Relaxation rate of a birth–death process with division

A count n = 0, 1, 2, … rises by one at rate b(n) = 6 + 0.25n (inflow + division) and falls by one at rate d(n) = 2n + 0.5n²/(n² + 4) (decay + sigmoidal predation). Bound the generator's gap Δ, with no cut-off on n.

Bounds are rounded outwards (lower ones down, upper ones up), and the constant B in Hardy's inequality is rounded up. Percentages come from the printed bounds.

For any observable f, the differences f(n+1) − f(n) decay under a tridiagonal matrix whose row n is −d(n), a(n) = b(n) + d(n+1), −b(n+1). Constants drop out, so its lowest level is Δ. A positive trial vector with successive ratios v(n) gives Chen's Barta-type bound Δ ≥ inf κ(n), κ = a(n) − d(n)/v(n−1) − b(n+1)v(n).
With v = 1, κ = (7n⁴ + 14n³ + 63n² + 72n + 148)/[4(n² + 2n + 5)(n² + 4)], and runs 1.85, 1.9, 24/13, 1.80, 1.78, 1.77, …. Its infimum is the limit n → ∞, so Δ ≥ 7/4.

From π(n+1)/π(n) = b(n)/d(n+1), the equilibrium π runs 0.048, 0.138, 0.202, 0.207, 0.167, 0.112, 0.065, 0.034, 0.016, 0.0069, 0.0028, …, with median 3. Hardy's inequality gives Δ ≥ 1/(4B), where B is the largest product of a tail's probability and the resistance Σ1/(πb) between it and the median. From the unrounded π, the largest on each side are 0.186 × 1.92 for n ≤ 1 and 0.238 × 1.57 for n ≥ 5. So Δ ≥ 1/(4 × 0.374) ≥ 0.668.

To force κ ≥ x, take p(n) = b(n+1)v(n) from the pivots p(n) = a(n) − x − b(n)d(n)/p(n−1). Long values of b, d and a are shown to five digits, but used unrounded:
n | b | d | a | p at x = 1.8, rounded down | at 1.82, up
0 | 6 | 0 | 8.1 | 6.3 | 6.28
1 | 6.25 | 2.1 | 10.5 | 6.61 | 6.6
2 | 6.5 | 4.25 | 167/13 | 6.86 | 6.85
3 | 6.75 | 165/26 | 15.15 | 7.1 | 7.08
4 | 7 | 8.4 | 1011/58 | 7.34 | 7.31
5 | 7.25 | 605/58 | 19.7 | 7.59 | 7.54
6 | 7.5 | 12.45 | 1164/53 | 7.85 | 7.76
7 | 7.75 | 1533/106 | 1647/68 | 8.14 | 7.96
8 | 8 | 280/17 | 4501/170 | 8.48 | 8.11
9 | 8.25 | 3141/170 | 747/26 | 8.95 | 8.12
10 | 8.5 | 1065/52 | 30.984 | 9.73 | 7.73
11 | 8.75 | 22.484 | 4919/148 | 11.2 | 5.97
12 | 9 | 906/37 | 35.488 | – | −3.24
As p(11) ≥ (6/5)b(12), continue with v = 6/5. Then κ(12 + j) − 1.8 ≥ (17j⁵ + 981j⁴ + 22615j³ + 259775j² + 1482988j + 3353664)/[60(j² + 24j + 148)(j² + 26j + 173)] ≥ 0, so Δ ≥ 1.8. The pivot −3.24 shows that a finite block has a level at or below 1.82, so Δ ≤ 1.82.

The same two tests, with x optimized:
pivots kept | tail v | Δ ≥ | Δ ≤ | width over the best upper bound | seconds
3 | 51/50 | 1.788 | 4.09 | 127% | 0.2
5 | 51/50 | 1.793 | 2.68 | 49% | 0.2
8 | 51/50 | 1.8059 | 1.98 | 9.6% | 0.2
10 | 51/50 | 1.8095 | 1.852 | 2.3% | 0.2
13 | 51/50 | 1.81070 | 1.8140 | 0.18% | 0.2
15 | 51/50 | 1.81078 | 1.81121 | 0.024% | 0.2
18 | 51/50 | 1.81079 | 1.81081 | 0.0011% | 0.2

So 1.81079 ≤ Δ ≤ 1.81081, a width of 0.0011% of the upper bound. Hardy reaches 37% of that bound, and v = 1 reaches 97%. The test function n has ⟨b⟩/Var n ≈ 6.81/3.76, about 1.00 times that bound (uncertified).